Handy–Bessis bounds for the asymmetric double well x⁴ − 10x² + 0.5x

A particle on the whole line has H = ½p² + V, with V = x⁴ − 10x² + 0.5x and ħ = m = 1. V has a local minimum of −26.1 at x ≈ −2.25; a local minimum of −23.9 at x ≈ 2.22; a local maximum of 0.00625 at x ≈ 0.0250. Bound the lowest level, E₀.

Bounds, including derived ones, are rounded outwards (lower ones down, upper ones up). Widths come from the printed numbers.

The lowest state has no node, so μₜ = ∫xᵗψ dx are the moments of a positive measure. For a test function h, (H − E)h = R with
  R = −0.5h″ + (x⁴ − 10x² + 0.5x − E)h.
At E = E₀, ∫Rψ dx = 0. Taking h = xᵗ gives
  μₜ₊₄ − 10μₜ₊₂ + 0.5μₜ₊₁ − Eμₜ − 0.5t(t − 1)μₜ₋₂ = 0
With μ₀ = 1, in terms of E, μ₁, μ₂ and μ₃,
  μ₄ = E − 0.5μ₁ + 10μ₂
  μ₅ = Eμ₁ − 0.5μ₂ + 10μ₃
  μ₆ = 1 + 10E − 5μ₁ + 100μ₂ + Eμ₂ − 0.5μ₃
  μ₇ = −0.5E + 3.25μ₁ + 10Eμ₁ − 10μ₂ + 100μ₃ + Eμ₃

Their Hankel matrix must be positive. For instance,
  μ₂μ₄ − μ₃² = Eμ₂ − 0.5μ₁μ₂ + 10μ₂² − μ₃² ≥ 0
Where that fails, some h has R > 0, which the integral above forbids at E₀. At E = −24.6,
  h = x⁶ + 200x³ + 870x² + 1250x + 615
  h″ = 30x⁴ + 1200x + 1740
  R = x¹⁰ − 10x⁸ + 200.5x⁷ + 894.6x⁶ − 750x⁵ − 8000x⁴ − 7145x³ + 15877x² + 30457.5x + 14259
R is positive, with minimum 6.1 at x ≈ −2.27. As h > 0 too, the local energy E + R/h exceeds E, and E₀ > −24.6 (Barta).
The table has the best bounds found as more moments are used, each with an exactly checked h. Diagonalization guides the search for E. The interval's width is relative to the first excitation energy, E₁ − E₀ ≈ 2.18.

moments up to | matrix size | E₀ | width | seconds
x⁴ | 3 | ≥ −26.2 | — | 0.02
x⁶ | 4 | ≥ −26.2 | — | 0.03
x⁸ | 5 | ≥ −24.3 | — | 0.03
x¹⁰ | 6 | [−24.2, 0.3] | 11 | 0.04
x¹² | 7 | [−24.1, −9.5] | 6.7 | 0.06
x¹⁴ | 8 | [−23.27, −19.6] | 1.7 | 0.07
x¹⁶ | 9 | [−23.25, −20.0] | 1.5 | 0.09
x²⁰ | 11 | [−23.030, −22.86] | 0.078 | 0.09
x²⁴ | 13 | [−22.996, −22.966] | 0.014 | 0.1
x²⁸ | 15 | [−22.9873, −22.9807] | 0.0030 | 0.2
x³² | 17 | [−22.9840, −22.9823] | 7.8×10⁻⁴ | 0.2
x⁴⁰ | 21 | [−22.98329, −22.983192] | 4.5×10⁻⁵ | 0.4

Any positive factor may multiply both the measure and the test function, which changes the recursion. With moments up to x²⁰, and factors scaled to the diagonalized state's size:

factor | E₀ | width
exp(−0.02x²) | [−23.030, −22.87] | 0.073
exp(−0.05x²) | [−23.031, −22.92] | 0.051
exp(−0.13x²) | [−23.004, −22.93] | 0.034

With the factor exp(−0.13x²),
  R = −0.5h″ + 0.26xh′ + (x⁴ − 10.0338x² + 0.5x + 0.13 − E)h
  μₜ₊₄ − 10.0338μₜ₊₂ + 0.5μₜ₊₁ + [0.13(2t + 1) − E]μₜ − 0.5t(t − 1)μₜ₋₂ = 0

moments up to | E₀ with this factor | width | seconds
x⁴ | ≥ −26.2 | — | 0.01
x⁶ | [−25.9, 0.3] | 12 | 0.02
x⁸ | [−24.5, −3.7] | 9.5 | 0.03
x¹⁰ | [−24.0, −4.3] | 9.0 | 0.03
x¹² | [−23.9, −8.1] | 7.2 | 0.04
x¹⁴ | [−23.38, −18.5] | 2.2 | 0.06
x¹⁶ | [−23.13, −22.72] | 0.19 | 0.06
x²⁰ | [−23.004, −22.93] | 0.034 | 0.07
x²⁴ | [−22.999, −22.976] | 0.011 | 0.1
x²⁸ | [−22.9856, −22.9813] | 0.0020 | 0.1
x³² | [−22.98356, −22.9824] | 5.3×10⁻⁴ | 0.2
x⁴⁰ | [−22.983250, −22.983199] | 2.3×10⁻⁵ | 0.3

Let E* be the lowest level for V = x⁴ − 5x² + 0.5x. With test functions exp(−0.13x²) h,
  R = −0.5h″ + 0.26xh′ + (x⁴ − 5.0338x² + 0.5x + 0.13 − E)h
  μₜ₊₄ − 5.0338μₜ₊₂ + 0.5μₜ₊₁ + [0.13(2t + 1) − E]μₜ − 0.5t(t − 1)μₜ₋₂ = 0
  μ₄ = (−650 + 5000E − 2500μ₁ + 25169μ₂)/5000
  μ₅ = (−1950μ₁ + 5000Eμ₁ − 2500μ₂ + 25169μ₃)/5000
  μ₆ = (8640150 + 125845000E − 62922500μ₁ + 617228561μ₂ + 25000000Eμ₂ − 12500000μ₃)/25000000
At E = −5.8,
  h = x⁶ + 100x³ + 300x² + 256x + 101
  h′ = 6x⁵ + 300x² + 600x + 256
  h″ = 30x⁴ + 600x + 600
  R = x¹⁰ − 5.0338x⁸ + 100.5x⁷ + 307.49x⁶ − 247.38x⁵ − 1374.14x⁴ − 467.6528x³ + 1554.5862x² + 1335.14x + 298.93
R is positive, with minimum 0.78 at x ≈ −1.63. Also h > 0, so E* > −5.8.
Moments up to x⁴⁰ put E* in [−4.863501, −4.863481], and E* − E₀ in [18.119698, 18.119769].